Casimir inequalities for the spin-3/2 Heisenberg J₁–J₂ chain

Each site n ∈ ℤ has a spin Sₙ of length 3/2 (ħ = 1), and

H = Σₙ [2 Sₙ·Sₙ₊₁ + Sₙ·Sₙ₊₂].

Bound the ground-state energy per site, e, in exact rationals by adding angular momenta.

Bounds and percentage ranges are rounded outwards (lower ends down, upper ends up). The gap and percentages come from the printed bounds.

Averaged over n, let x = ⟨Sₙ·Sₙ₊₁⟩ and y = ⟨Sₙ·Sₙ₊₂⟩, so that e = 2x + y. A block here is two groups of spins, with one coupling inside each and one between them. The pairs in a group of total length A add up to [A(A + 1) − Σs(s + 1)]/2, and groups of lengths A ≥ B have a scalar product in [−B(A + 1), AB]. A block's lowest level is a linear inequality on the means, and a linear program combines these.

Single bonds give x ≥ −15/4 and y ≥ −15/4, so e ≥ −15/2 − 15/4 = −45/4 = −11.25.

Blocks of three spins:
- (S₁ + S₂ + S₃)² ≥ 3/4 (spin ½ or more) puts its three pairs' sum at or above (3/4 − 3×15/4)/2, so 2x + y ≥ −21/4 (the last optimum had −45/4).
Then e = (2x + y) ≥ −21/4 = −5.25. An optimal point is x = −9/4, y = −3/4.

Blocks of four spins:
- With S₂ + S₃ of length 0, 1, 2 or 3, (S₁ + S₄)·(S₂ + S₃) + 2 S₂·S₃ is at least 0 − 15/2 = −15/2, −4 − 11/2 = −19/2, −8 − 3/2 = −19/2 or −12 + 9/2 = −15/2, so 2x + y ≥ −19/4 (was −21/4).
Then e = (2x + y) ≥ −19/4 = −4.75. An optimal point is x = −5/2, y = 1/4. Such blocks of five or six gain nothing in x and y alone.

All two-group blocks of up to six among seven consecutive spins, with 6 unknowns, stay at −19/4.

From above, take products of blocks in which two groups at full length are coupled to their least total spin. The projection theorem gives the moments, and a bond between blocks has their product. Periods of 1, 2, 3, 4 and 6 sites were searched.
- Single spins, repeated every two sites: point S₁ up and S₂ down. Then x = −9/4 and y = 9/4, so e ≤ −9/4 = −2.25.
- Pairs, repeated every two sites: couple S₁ with S₂ to a singlet, so that ⟨S₁·S₂⟩ = −15/4. Then x = (−15/4 + 0)/2 = −15/8 and y = 0, so e ≤ −15/4 = −3.75.
- Up to four spins: nothing lower was found.

Numerically, locally translation-invariant density matrices on 5 spins certify e ≥ −4.595 (0.3 s), and a matrix-product state of bond dimension 32 certifies e ≤ −4.384 (2 s). The gap between the rational bounds −19/4 and −15/4 is 1.00, about 23% of |e| ≈ 4.384. By the numerical bounds, the rational lower bound's own error is 15 to 37% of that gap.

The matrix-product state has x = −1.962 and y = −0.460 (uncertified).

With coupling J on the y bonds, e = 2x + Jy. Other blocks then matter too:
- S₂·(S₁ + S₃) ≥ −3/2×(3 + 1), so x ≥ −3.
- With S₁ + S₃ of length 0, 1, 2 or 3, 2 S₂·(S₁ + S₃) + S₁·S₃ is at least 0 − 15/4 = −15/4, −5 − 11/4 = −31/4, −9 − 3/4 = −39/4 or −12 + 9/4 = −39/4, so 4x + y ≥ −39/4.
- S₃·(S₁ + S₅) ≥ −3/2×(3 + 1), so y ≥ −3.

J | optimal x, y | e ≥
0 to 1/2 | −3, 9/4 | −6 + (9/4)J
1/2 to 1 | −5/2, 1/4 | −5 + (1/4)J
1 to 8 | −7/8, −3 | −7/4 − 3J